Choosing operators to bound an ionization energy: 4 electrons in 4 orbitals of cyclopropenone with its C4–H6 bond stretched to 1.40 Å

Cyclopropenone (C₃H₂O, SMILES O=C1C=C1, with its heavy atoms numbered from the left), with its C4–H6 bond stretched from 1.07 to 1.40 Å. Bond lengths in Å: C2–C3, C2–C4 1.43; C3–C4 1.35. We keep 4 electrons in 4 localized RHF/6-31G orbitals, and freeze the other 24. Filled in the mean field: 1 = σ(C4–H6), 2 = π(C2–C3–C4). Empty: 3 = π*(C3–C4), 4 = σ*(C4–H6).

Let a_p and b_p remove an up and a down electron from orbital p, and E_pq = a_p†a_q + b_p†b_q. Then H = Σ h_pq E_pq + ½ Σ (pq|rs) (E_pq E_rs − δ_qr E_ps) is defined by these rounded integrals, with h_pq = h_qp and (pq|rs) = (qp|rs) = (rs|pq). Any others are set to zero. That can drop small repulsion integrals, apart from their mean field, which we add to h. With that and the rounding, this H is only a model of the active space. Energies are in millihartree.
h11 = −1891, h22 = −1574, h33 = −1315, h44 = −1293, h14 = −177, h23 = 187
(11|11) = 594, (11|22) = 328, (11|33) = 377, (11|44) = 574, (22|22) = 431, (22|33) = 445, (22|44) = 317, (33|33) = 498, (33|44) = 363, (44|44) = 607
(12|12) = 16, (13|13) = 31, (14|14) = 157, (23|23) = 124, (24|24) = 9, (34|34) = 18
(11|14) = 33, (11|23) = −105, (22|14) = 77, (22|23) = 2, (33|14) = 99, (33|23) = −8, (44|14) = −12, (44|23) = −96
(12|13) = −21, (12|24) = 11, (12|34) = −15, (13|24) = −15, (13|34) = 21, (14|23) = −40, (24|34) = −12

Let E₁ be the lowest energy of this finite-basis H for 4 electrons with total spin 0 (sector 1), and E₂ that for 3 electrons with total spin 1/2 (sector 2), in the same orbitals. To bound E₂ − E₁ we need both energies from both sides. ⟨H⟩ is linear in the moments γ_pq = ⟨E_pq⟩ and Γ(pq|rs) = ⟨E_pq E_rs⟩ − δ_qr γ_ps, the spin-free one- and two-electron reduced density matrices (RDMs). As H is real, we can take the state to be real, with γ_pq = γ_qp and Γ(pq|rs) = Γ(rs|pq) = Γ(qp|sr). Minimizing ⟨H⟩ over all values of the moments that meet a chosen set of necessary conditions is a semidefinite program, and gives a lower bound (the variational 2-RDM method, or bootstrap).

Our operators are the excitations E_pq, the triplet excitations M_pq = √6 b_p†a_q, the singlet pairs S_pq = b_q a_p + b_p a_q, the triplet pairs T_pq = √6 a_q a_p, the hole pairs S† and T†, and c_p = √2 a_p and c†. The square roots only clear fractions. Averaging a state over all directions of its spin leaves γ and Γ unchanged, so we always do so, for trial states too. Then γ and Γ determine the averages of our operators' products. Normal ordering gives
⟨E_pq†E_rs⟩ = δ_pr γ_qs + Γ(qp|rs)
⟨M_pq†M_rs⟩ = 3δ_pr γ_qs − Γ(qp|rs) − 2Γ(qs|rp)
⟨S_pq†S_rs⟩ = Γ(pr|qs) + Γ(ps|qr)
⟨T_pq†T_rs⟩ = Γ(pr|qs) − Γ(ps|qr)
For holes, add 2δ_pq w_rs + 2δ_rs w_pq − δ_ps w_rq − δ_rq w_ps to each Γ(pq|rs), where w = δ − γ.

The N-representability conditions that we impose are:
- Sum rules, two for the number of electrons and one for the total spin: in sector 1, Σ γ_pp = 4, Σ_r Γ(pq|rr) = 3γ_pq and Σ_r Γ(pr|rq) = 0, and in sector 2, Σ γ_pp = 3, Σ_r Γ(pq|rr) = 2γ_pq and Σ Γ(pq|qp) = 0.
- Box bounds: 0 ≤ γ_pp ≤ 2, 0 ≤ Γ(pp|qq) ≤ 4, and any other γ is within ±1 and Γ within ±2.
- ⟨A†A⟩ ≥ 0 for each single operator A above.
- The square O†O has ⟨O†O⟩ ≥ 0 for every real combination O of the operators in a chosen basis, so that their moment matrix ⟨A†B⟩ is positive semidefinite. It has a block for each type of operator, and the constant 1 counts as type E. Complete blocks give the P (S, T), Q (S†, T†) and G (E, M) conditions.

This H is small enough to diagonalize, so we do that first. To make a trial state for each sector, we take the main kets of its exact lowest state, and optimize and round their amplitudes. Each trial state, which we don't normalize, gives an upper bound. In its kets, pq creates the singlet pair a_p†b_q† + a_q†b_p†, pp creates a_p†b_p†, and a lone p creates a_p†.
ψ₁ = 100|11 22⟩ − 16|11 33⟩ − 13|22 44⟩ − 3|12 34⟩ − 2|22 33⟩ + 2|33 44⟩
Its energy is U₁ ≈ −4669.119, and its correlation energy, counted from its first ket, is 44. The orbitals hold 1.96, 1.95, 0.05 and 0.04 electrons.

ψ₂ = 100|11 2⟩ − 11|44 2⟩ + 7|14 2⟩ + 4|14 3⟩ + 3|11 3⟩ − 3|22 3⟩ − 3|33 2⟩ − 2|12 4⟩ + 2|13 4⟩
Its energy is U₂ ≈ −4155.434, and its correlation energy, counted from the determinant of its most occupied natural orbitals, is 21. The orbitals hold 1.96, 1.00, 0.01 and 0.04 electrons, each rounded separately. We also solve each sector with complete blocks beforehand, and use those bounds and the exact energies to decide when to stop.

Each sector's gap is its U minus its lower bound, a gain is a rise of that bound, and the window on E₂ − E₁ is the sum of the two gaps. We use one basis for both sectors. We start with the operators that come nearest to annihilating ψ₁:
Block E: all but the constant, E11, E22, E31, E32, E41 and E42
Block M: all but M31, M32, M41 and M42
Block S: all but S11, S12 and S22
Block S†: all but S33†, S34† and S44†
Block T: all but T12
Block T†: all but T34†
Block c: c3, c4
Block c†: c1†, c2†
The bounds are then −5489 and −5018.

At each step we look for single operators or groups of up to three that would rule out either sector's minimizer, and shortlist them by cheap estimates that use the trial states. We try each candidate by solving both sectors again, and keep the one that narrows the window most per operator. Those that we show or work through are picked afterwards: the winner, the best for each sector alone, and a sample that favours the better ones. We give each with the lowest eigenvalue that its block would have at each sector's minimizer. It can gain only where that is negative. Choices are made before rounding, and ties or very near ties are broken arbitrarily. Gains, losses and computed bounds follow from the rounded gaps, so a very small gain or loss shows as zero. Moments, matrix entries, weights and other diagnostics are each rounded from unrounded values, so they can disagree in the last digits, or show as zero when small. Numbers are computed in floating point unless they are called proved. Proved bounds are rounded outwards, and their differences come from the printed numbers. By the minimizer we mean the optimal moments, taken near their analytic centre if they aren't unique.

The dual solution is a certificate: it writes ⟨H⟩ as the bound plus nonnegative terms, such as weighted squares. A term's slack is its value in ψ, so the slacks add up to the gap and show where the bound, or ψ, falls short. In a tight certificate, an operator's square can therefore have a large weight only if the operator nearly annihilates ψ. A certificate's split into squares isn't unique, so squares that we quote in different places can come from different splits.

Step 1. The gaps are 820 and 863. We try 17 candidates, and show 9.
Sector 2. Slack in each block or other part of the certificate, leaving out any that rounds to zero: box bounds 822, E 4, M 21, S 2, S† 3, T 5, T† 6.
The minimizer in sector 2 has Γ(14|23) = 2 (0.06 in ψ₂; coefficient −80 in ⟨H⟩, counting every term with this moment), γ11 = 1.93, γ33 = 0.03, Γ(14|41) = −0.01 and Γ(23|32) = 0.00. For O = E23 − 0.6 E41,
⟨O†O⟩ = [γ33 + Γ(23|32)] + 0.36[γ11 + Γ(14|41)] − 1.2Γ(14|23) = 0.03 + 0.69 − 2.40 = −1.68, against 0.64 in ψ₂.
add | eigenvalue in sector 1 | in sector 2 | gain in sector 1 | in sector 2
E11, E32, E41 | −3.5 | −3.4 | 648 | 678
E31 | −2.2 | −2.0 | 120 | 121
E41 | −2.2 | −2.0 | 432 | 418
M31 | −6.5 | −6.1 | 252 | 256
S11 | −4.3 | −4.1 | 354 | 369
S33† | −4.0 | −4.0 | 289 | 242
S33†, S44† | −6.4 | −6.3 | 591 | 522
S34† | −3.2 | −3.1 | 121 | 117
S44† | −4.3 | −4.1 | 310 | 280
We keep E41, which moves an electron from σ(C4–H6) to σ*(C4–H6). To see why E14 and E41 go together, note that E14|22 44⟩ = E41|11 22⟩. These kets have amplitudes −13 and 100 in ψ₁, so they cancel in E14 + 0.13 E41. Its square averages to 0.0017 in ψ₁, against 0.035 for E14 alone. The new certificate in sector 1 has E41 in the square of E14 − 0.51 E23 + 0.28 E41 − 0.06 E33 + …, with weight 279, and its cross terms with E41 supply all of the coefficient 157 of Γ(14|14) in ⟨H⟩.

Step 2. The gaps are 388 and 445. We try 15 candidates, and show 9.
Sector 2. Terms with most slack, taking at most one from each block: 124(2 + Γ(23|23)) has 248; 31(2 + Γ(13|13)) has 60; 30(2 − Γ(13|24)) has 60.
The minimizer in sector 2 has Γ(23|23) = −2 (0.00 in ψ₂; coefficient 124 in ⟨H⟩), γ22 = 0.98, γ33 = 0.03, Γ(22|33) = 0.00 and Γ(23|32) = 0.00. For O = M23 − 0.8 M32,
⟨O†O⟩ = [3γ33 − 2Γ(22|33) − Γ(23|32)] + 0.64[3γ22 − 2Γ(22|33) − Γ(23|32)] + 4.8Γ(23|23) = 0.09 + 1.88 − 9.60 = −7.63, against 1.9 in ψ₂.
add | eigenvalue 1 | eigenvalue 2 | gain 1 | gain 2
E31 | −2.0 | −2.1 | 115 | 117
E32 | −1.2 | −1.6 | 214 | 228
E42 | −2.0 | −2.4 | 74 | 74
M31 | −4.2 | −4.3 | 116 | 112
M32 | −5.0 | −5.9 | 243 | 284
S11 | −2.6 | −2.9 | 69 | 95
S22 | −4.0 | −5.6 | 224 | 281
S33† | −4.0 | −4.0 | 266 | 248
S44† | −2.6 | −2.8 | 27 | 29
We keep M32, which moves an electron from π(C2–C3–C4) to π*(C3–C4) and flips its spin.

Step 3. The gaps are 145.1 and 161.0. We try 15 candidates, and show 5.
The minimizer in sector 1 has Γ(13|24) = 0.52 (0.06 in ψ₁; coefficient −30 in ⟨H⟩) and Γ(14|14) = −0.52 (−0.25 in ψ₁; coefficient 157 in ⟨H⟩). For A = M14, B = M32 and C = M41,
⟨A†A⟩ = 3γ44 − 2Γ(11|44) − Γ(14|41) = 0.43
⟨A†B⟩ = −2Γ(13|24) − Γ(14|23) = −1.56, ⟨B†B⟩ = 3γ22 − 2Γ(22|33) − Γ(23|32) = 5.57
⟨A†C⟩ = −3Γ(14|14) = 1.56, ⟨B†C⟩ = −2Γ(12|34) − Γ(14|32) = −0.43, ⟨C†C⟩ = 3γ11 − 2Γ(11|44) − Γ(14|41) = 5.57
So O = A + 0.2B − 0.2C has ⟨O†O⟩ = −0.34, against 0.20 in ψ₁.
add | eigenvalue 1 | eigenvalue 2 | gain 1 | gain 2
E31 | −1.4 | −1.3 | 69.6 | 58.1
M41 | −0.60 | −0.86 | 24.5 | 15.7
S11 | −2.8 | −2.9 | 84.5 | 93.1
S12 | −0.20 | −0.053 | 12.4 | 0.4
S22 | −2.8 | −4.0 | 40.2 | 54.9
We keep S11, which takes a singlet pair from σ(C4–H6). The new certificate in sector 2 has S11 in the square of S14 − 0.81 S44 − 0.26 S11 − 0.21 S33 + …, with weight 141, and its cross terms with S11 supply all of the coefficient 31 of Γ(13|13) in ⟨H⟩.

Step 4. The gaps are 60.6 and 67.9. We try 15 candidates, and show 7.
Sector 1. Terms with most slack: 9.0(2 + Γ(24|24)) has 18; the square of E23 − 0.88 E14 − 0.39 E41 − 0.19 E44 + … with weight 83 has 16.
The minimizer in sector 2 has Γ(24|24) = −2 (0.00 in ψ₂; coefficient 9 in ⟨H⟩), Γ(22|22) = 0.02 and Γ(44|44) = 0.03. For O = S22 + S44,
⟨O†O⟩ = 2Γ(22|22) + 2Γ(44|44) + 4Γ(24|24) = 0.04 + 0.06 − 8.00 = −7.90, against 0.05 in ψ₂.
add | eigenvalue 1 | eigenvalue 2 | gain 1 | gain 2
1 | −0.0015 | −0.032 | 0.1 | 3.4
E32 | −0.17 | −0.21 | 14.9 | 18.7
M41 | −0.27 | −0.072 | 5.8 | 2.4
M42 | −4.0 | −4.8 | 29.2 | 26.3
S22 | −2.6 | −4.0 | 22.2 | 52.9
S33† | −0.25 | −0.18 | 12.1 | 3.6
S44† | −2.5 | −2.5 | 24.4 | 19.8
We keep S22, which takes a singlet pair from π(C2–C3–C4).

Step 5. The gaps are 38.4 and 14.99. We try 18 candidates, and show 6.
Sector 1. Slack by part: E 18.0, M 15.1, S 4.1, S† 1.0, T 0.1, T† 0.1.
Sector 1. Terms with most slack: the square of E14 − 0.97 E23 + 0.41 E41 + 0.15 E44 + … with weight 81 has 16; the square of M23 − 0.62 M14 + 0.53 M33 − 0.35 M44 + … with weight 36 has 8.
The minimizer in sector 1 has Γ(14|23) = 0.41 (0.06 in ψ₁; coefficient −80 in ⟨H⟩), Γ(13|24) = 0.29 (0.06 in ψ₁; coefficient −30 in ⟨H⟩), Γ(11|22) = 3.72, Γ(12|21) = −1.74, Γ(33|44) = 0.01 and Γ(34|43) = 0.00. For O = S34 − 0.3 S12,
⟨O†O⟩ = [Γ(33|44) + Γ(34|43)] + 0.09[Γ(11|22) + Γ(12|21)] − 0.6[Γ(13|24) + Γ(14|23)] = 0.01 + 0.18 − 0.42 = −0.23, against 0.11 in ψ₁.
add | eigenvalue 1 | eigenvalue 2 | gain 1 | gain 2
1 | −0.00068 | −0.010 | 0.1 | 0.67
E22, E32 | −0.14 | −0.060 | 14.4 | 5.32
E32 | −0.14 | −0.036 | 14.3 | 2.58
M31 | −0.23 | −0.093 | 12.3 | 1.50
S12 | −0.22 | −0.10 | 16.0 | 4.55
S34† | −0.094 | −0.011 | 3.1 | 0.07
We keep S12, which takes a singlet pair from σ(C4–H6) and π(C2–C3–C4). Note that S34|12 34⟩ = −2 S12|11 22⟩. These kets have amplitudes −3 and 100 in ψ₁, so they cancel in S34 − 0.06 S12. Its square averages to 0.00051 in ψ₁, against 0.0076 for S34 alone. The new certificate in sector 1 has S12 in the square of S34 − 0.14 S24 − 0.11 S12 + 0.1 S13, with weight 184, and its cross terms with S12 supply −40 of the coefficient −80 of Γ(14|23) in ⟨H⟩.

Step 6. The gaps are 22.41 and 10.44. We try 18 candidates, and show 9.
Sector 1. Slack by part: single operators 0.4, E 9.7, M 7.6, S 3.6, S† 0.7, T 0.2, T† 0.2.
Sector 1. Terms with most slack: the square of E14 − 0.89 E23 + 0.35 E41 + 0.13 E44 + … with weight 73 has 9; the square of M12 − 0.36 M43 + 0.35 M13 − 0.1 M34 + … with weight 56 has 7.
The minimizer in sector 1 has Γ(14|23) = 0.40 (0.06 in ψ₁; coefficient −80 in ⟨H⟩), γ11 = 1.94, γ22 = 1.91, γ44 = 0.056, Γ(14|14) = −0.32, Γ(14|32) = −0.06, Γ(14|41) = 0.002 and Γ(23|32) = 0.00. For O = E14 − 0.2 E32 + 0.2 E41,
⟨O†O⟩ = [γ44 + Γ(14|41)] + 0.04[γ22 + Γ(23|32)] + 0.04[γ11 + Γ(14|41)] − 0.4Γ(14|23) + 0.4Γ(14|14) − 0.08Γ(14|32) = 0.058 + 0.076 + 0.078 − 0.160 − 0.128 + 0.005 = −0.071, against 0.067 in ψ₁.
add | eigenvalue 1 | eigenvalue 2 | gain 1 | gain 2
1 | −0.0026 | −0.010 | 0.18 | 0.24
E11, E22, E32 | −0.14 | −0.059 | 16.30 | 5.88
E11, E32 | −0.14 | −0.042 | 10.40 | 4.64
E32 | −0.13 | −0.019 | 9.93 | 1.21
E42 | −0.015 | −0.0038 | 0.40 | 0.05
M31 | −0.040 | −0.032 | 0.96 | 0.82
M42 | −0.0091 | −0.044 | 0.04 | 1.24
S33† | −0.066 | −0.018 | 2.61 | 0.52
T12 | −0.023 | −0.040 | 0.14 | 0.48
We keep E32, which moves an electron from π(C2–C3–C4) to π*(C3–C4).

Step 7. The gaps are 12.48 and 9.23. We try 14 candidates, and show 9.
Sector 1. Terms with most slack: the square of M12 + 0.42 M13 − 0.2 M21 − 0.17 M43 + … with weight 40 has 4.7; the square of S44 + 0.82 S33 + 0.22 S11 + 0.17 S14 + … with weight 77 has 1.8.
The minimizer in sector 2 has Γ(14|32) = −0.015 (−0.002 in ψ₂; coefficient −80 in ⟨H⟩) and Γ(12|34) = 0.016 (0.003 in ψ₂; coefficient −30 in ⟨H⟩). For A = T24, B = T13 and C = T12,
⟨A†A⟩ = Γ(22|44) − Γ(24|42) = 0.055
⟨A†B⟩ = Γ(12|34) − Γ(14|32) = 0.031, ⟨B†B⟩ = Γ(11|33) − Γ(13|31) = 0.017
⟨A†C⟩ = Γ(12|24) − Γ(14|22) = −0.36, ⟨B†C⟩ = Γ(11|23) − Γ(12|31) = 0.07, ⟨C†C⟩ = Γ(11|22) − Γ(12|21) = 2.91
So O = A − 0.9B + 0.1C has ⟨O†O⟩ = −0.043, against 0.020 in ψ₂.
add | eigenvalue 1 | eigenvalue 2 | gain 1 | gain 2
1 | −0.0051 | −0.028 | 0.54 | 3.43
1, E11 | −0.012 | −0.028 | 6.37 | 4.67
1, E22 | −0.014 | −0.036 | 6.37 | 4.67
E11 | −0.0043 | −0.026 | 0.47 | 3.43
E42 | −0.00015 | −0.0076 | 0.01 | 0.11
M42 | −0.0015 | −0.041 | 0.05 | 1.36
S33† | −0.080 | −0.013 | 5.10 | 0.34
S44† | −0.085 | −0.064 | 4.56 | 2.04
T12 | 0 | −0.043 | 0.00 | 0.68
We keep S44†, which puts a singlet pair into σ*(C4–H6). Note that S11†|22 44⟩ = S44†|11 22⟩. These kets have amplitudes −13 and 100 in ψ₁, so they cancel in S11† + 0.13 S44†. Its square averages to 0.0016 in ψ₁, against 0.068 for S11† alone. The new certificate in sector 1 has S44† in the square of S11† − 0.25 S14† − 0.15 S23† + 0.14 S44† + …, with weight 98, and its cross terms with S44† supply 55 of the coefficient 157 of Γ(14|14) in ⟨H⟩.

Step 8. The gaps are 7.92 and 7.19. We try 15 candidates, and show 7.
The minimizer in sector 1 has γ23 = 0.031 (0.000 in ψ₁; coefficient 374 in ⟨H⟩) and Γ(22|22) = 1.913 (1.943 in ψ₁). For A = S22†, B = S23† and C = S33†,
⟨A†A⟩ = 4 − 4γ22 + 2Γ(22|22) = 0.086
⟨A†B⟩ = −2γ23 + 2Γ(22|23) = −0.018, ⟨B†B⟩ = 2 − γ22 − γ33 + Γ(22|33) + Γ(23|32) = 0.00
⟨A†C⟩ = 2Γ(23|23) = −0.65, ⟨B†C⟩ = −2γ23 + 2Γ(23|33) = −0.07, ⟨C†C⟩ = 4 − 4γ33 + 2Γ(33|33) = 3.86
So O = A + 0.7B + 0.2C has ⟨O†O⟩ = −0.064, against 0.0071 in ψ₁.
add | eigenvalue 1 | eigenvalue 2 | gain 1 | gain 2
1, E11 | −0.0089 | −0.032 | 2.37 | 3.61
1, E22 | −0.0086 | −0.032 | 2.37 | 3.61
E11 | −0.0014 | −0.032 | 0.06 | 3.31
E11, E22 | −0.032 | −0.032 | 2.37 | 3.61
S33† | −0.065 | −0.014 | 2.81 | 0.98
S34† | −0.00027 | −0.0093 | 0.00 | 0.19
T12 | 0 | −0.046 | 0.00 | 0.87
We keep S33†, which puts a singlet pair into π*(C3–C4). Note that S22†|11 33⟩ = S33†|11 22⟩. These kets have amplitudes −16 and 100 in ψ₁, so they cancel in S22† + 0.16 S33†. Its square averages to less than 0.0001 in ψ₁, against 0.10 for S22† alone. The new certificate in sector 1 has S33† in the square of S22† + 0.88 S23† + 0.58 S11† + 0.17 S33† + …, with weight 39, and its cross terms with S33† supply 27 of the coefficient 124 of Γ(23|23) in ⟨H⟩.

Step 9. The gaps are 5.11 and 6.21. We try 13 candidates, and show 6.
The minimizer in sector 2 has Γ(14|23) = 0.19 (0.06 in ψ₂; coefficient −80 in ⟨H⟩). For A = E14, B = E32, C = E11 and D = E41,
⟨A†A⟩ = γ44 + Γ(14|41) = 0.058
⟨A†B⟩ = Γ(14|23) = 0.189, ⟨B†B⟩ = γ22 + Γ(23|32) = 1.00
⟨A†C⟩ = γ14 + Γ(11|14) = 0.34, ⟨B†C⟩ = Γ(11|23) = 0.03, ⟨C†C⟩ = γ11 + Γ(11|11) = 3.88
⟨A†D⟩ = Γ(14|14) = −0.20, ⟨B†D⟩ = Γ(14|32) = −0.02, ⟨C†D⟩ = Γ(11|14) = 0.18, ⟨D†D⟩ = γ11 + Γ(14|41) = 1.97
So O = A − 0.2B − 0.1C + 0.1D has ⟨O†O⟩ = −0.029, against 0.024 in ψ₂.
add | eigenvalue 1 | eigenvalue 2 | gain 1 | gain 2
1 | −0.00059 | −0.029 | 0.04 | 2.81
1, E22 | −0.0018 | −0.031 | 0.72 | 3.03
E11 | −0.00054 | −0.030 | 0.04 | 2.86
E22 | −0.00064 | −0.031 | 0.04 | 2.67
M31 | 0 | −0.015 | 0.00 | 0.39
M41 | −0.10 | −0.0043 | 1.66 | 0.08
We keep E11, which counts the electrons in σ(C4–H6). Note that E14|14 2⟩ = E11|11 2⟩ and E14|12 4⟩ = −0.5 E11|11 2⟩. In ψ₂, |14 2⟩, |12 4⟩ and |11 2⟩ have amplitudes 7, −2 and 100, so they cancel in E14 − 0.08 E11. Its square averages to 0.029 in ψ₂, against 0.052 for E14 alone. The new certificate in sector 2 has E11 in the square of E14 + 0.12 E41 − 0.09 E23 − 0.08 E11 + …, with weight 246.

Step 10. The gaps are 5.07 and 3.35. We try 9 candidates, and show 8.
Sector 2. Terms with most slack: the square of S12† − 0.23 S13† + 0.2 S24† with weight 26 has 0.7; the square of E13 − 0.82 E24 − 0.73 E43 + 0.37 E34 + … with weight 36 has 0.6.
The minimizer in sector 2 has Γ(12|24) = −0.19 (−0.10 in ψ₂; coefficient 22 in ⟨H⟩). For A = E12, B = E43 and C = E42,
⟨A†A⟩ = γ22 + Γ(12|21) = 0.034
⟨A†B⟩ = Γ(12|34) = −0.001, ⟨B†B⟩ = γ33 + Γ(34|43) = 0.009
⟨A†C⟩ = Γ(12|24) = −0.190, ⟨B†C⟩ = γ23 + Γ(24|43) = 0.041, ⟨C†C⟩ = γ22 + Γ(24|42) = 0.96
So O = A − 0.5B + 0.2C has ⟨O†O⟩ = −0.0086, against 0.017 in ψ₂.
add | eigenvalue 1 | eigenvalue 2 | gain 1 | gain 2
1 | −0.0017 | −0.00083 | 0.68 | 0.17
E31 | −0.00021 | −0.00022 | 0.01 | 0.02
E42 | −0.00011 | −0.0071 | 0.00 | 0.23
M31 | 0 | −0.010 | 0.00 | 0.44
M41 | −0.10 | −0.012 | 1.71 | 0.09
M42 | 0 | −0.016 | 0.00 | 0.83
S34† | −0.0019 | −0.0070 | 0.01 | 0.21
T12 | 0 | −0.015 | 0.00 | 0.35
We keep M41, which moves an electron from σ(C4–H6) to σ*(C4–H6) and flips its spin. The new certificate in sector 1 has M41 in the square of M14 − 0.54 M23 + 0.24 M11 − 0.15 M41 + …, with weight 22, and its cross terms with M41 supply −7.2 of the coefficient −30 of Γ(13|24) in ⟨H⟩.

Step 11. The gaps are 3.36 and 3.26. We try 8 candidates, and show 5.
Sector 1. Slack by part: single operators 0.50, E 1.61, M 0.11, S 0.40, S† 0.28, T 0.23, T† 0.23.
Sector 1. Terms with most slack: the square of E12 + E34 − 0.87 E21 − 0.83 E43 + … with weight 22 has 0.8; the square of S23† + 0.65 S22† − 0.33 S11† + 0.13 S14† + … with weight 77 has 0.20.
The minimizer in sector 1 has γ44 = 0.041 (0.036 in ψ₁). For A = E11, B = E44 and C = 1,
⟨A†A⟩ = γ11 + Γ(11|11) = 3.9145
⟨A†B⟩ = Γ(11|44) = 0.0021, ⟨B†B⟩ = γ44 + Γ(44|44) = 0.0775
⟨A†C⟩ = γ11 = 1.9589, ⟨B†C⟩ = γ44 = 0.0411, ⟨C†C⟩ = 1
So O = A + B − 2C has ⟨O†O⟩ = −0.0038, against 0.0015 in ψ₁.
add | eigenvalue 1 | eigenvalue 2 | gain 1 | gain 2
1 | −0.0018 | −0.00058 | 0.72 | 0.23
E31 | −0.0019 | −0.000001 | 0.06 | 0.00
M31 | 0 | −0.012 | 0.00 | 0.72
M42 | 0 | −0.016 | 0.00 | 0.86
T12 | 0 | −0.016 | 0.00 | 0.54
We keep the constant.

Step 12. The gaps are 2.640 and 3.03. We try 6 candidates.
The minimizer in sector 2 has Γ(23|44) = −0.006 (0.004 in ψ₂; coefficient −192 in ⟨H⟩) and Γ(12|24) = −0.18 (−0.10 in ψ₂; coefficient 22 in ⟨H⟩). For A = T34, B = T24 and C = T12,
⟨A†A⟩ = Γ(33|44) − Γ(34|43) = 0.0047
⟨A†B⟩ = Γ(23|44) − Γ(24|43) = −0.010, ⟨B†B⟩ = Γ(22|44) − Γ(24|42) = 0.074
⟨A†C⟩ = Γ(13|24) − Γ(14|23) = −0.092, ⟨B†C⟩ = Γ(12|24) − Γ(14|22) = −0.32, ⟨C†C⟩ = Γ(11|22) − Γ(12|21) = 2.92
So O = A + 0.4B + 0.08C has ⟨O†O⟩ = −0.0080, against 0.0088 in ψ₂.
add | eigenvalue 1 | eigenvalue 2 | gain 1 | gain 2
E31 | −0.00031 | −0.000078 | 0.017 | 0.00
E42 | −0.00028 | −0.0083 | 0.004 | 0.33
M42 | 0 | −0.014 | 0.000 | 0.68
M31 | 0 | −0.012 | 0.000 | 0.68
S34† | −0.00042 | −0.0051 | 0.003 | 0.14
T12 | 0 | −0.013 | 0.000 | 0.40
We keep M42, which moves an electron from π(C2–C3–C4) to σ*(C4–H6) and flips its spin.

With 12 operators added, the gaps are 2.640 and 2.347. We stop here, because little is left to gain in this way. Complete blocks would leave 2.620 and 1.565.

The sum-of-squares certificate for the conditions that we chose, rounded to rational numbers and verified in exact arithmetic, proves E₁ ≥ −4671.760. These are some of its main squares:
weight | operator | slack
259 | E14 − 0.4 E44 − 0.37 E11 + 0.75 + … | 0.34
129 | E23 − 0.98 E11 − 0.98 E44 + 1.97 + … | 0.26
101 | S33 + 0.16 S22 − 0.16 S23 + 0.1 S14 + … | 0.10
55 | M14 − 0.19 M23 − 0.16 M11 − 0.14 M41 + … | 0.06
The sum E11 + E44 counts the electrons in σ(C4–H6) and σ*(C4–H6) together, and that number fluctuates much less than its parts: its variance is 0.0015 in ψ₁, against 0.068 for E44 alone.

The sum-of-squares certificate for the conditions that we chose, rounded to rational numbers and verified in exact arithmetic, proves E₂ ≥ −4157.781. These are some of its main squares:
weight | operator | slack
226 | E14 − 0.22 E23 − 0.16 E33 + 0.12 E41 + … | 0.23
93 | S14 − 0.48 S44 − 0.14 S11 − 0.13 S33 + … | 0.20
48 | S11† + 0.35 S14† + 0.14 S44† + 0.08 S22† + … | 0.08
41 | M14 + 0.35 M23 + 0.11 M11 − 0.09 M41 + … | 0.28
Since E14 takes an electron from the nearly empty σ*(C4–H6), it nearly annihilates ψ₂, and its square averages to only 0.052 there.

With the trial states, we have proved −4671.760 ≤ E₁ ≤ −4669.119 and −4157.781 ≤ E₂ ≤ −4155.434, and so 511.338 ≤ E₂ − E₁ ≤ 516.326. In particular, sector 1 is the lower. This holds for this rounded H, and is not a bound for the real molecule. Our earlier diagonalization gave E₂ − E₁ ≈ 513.930.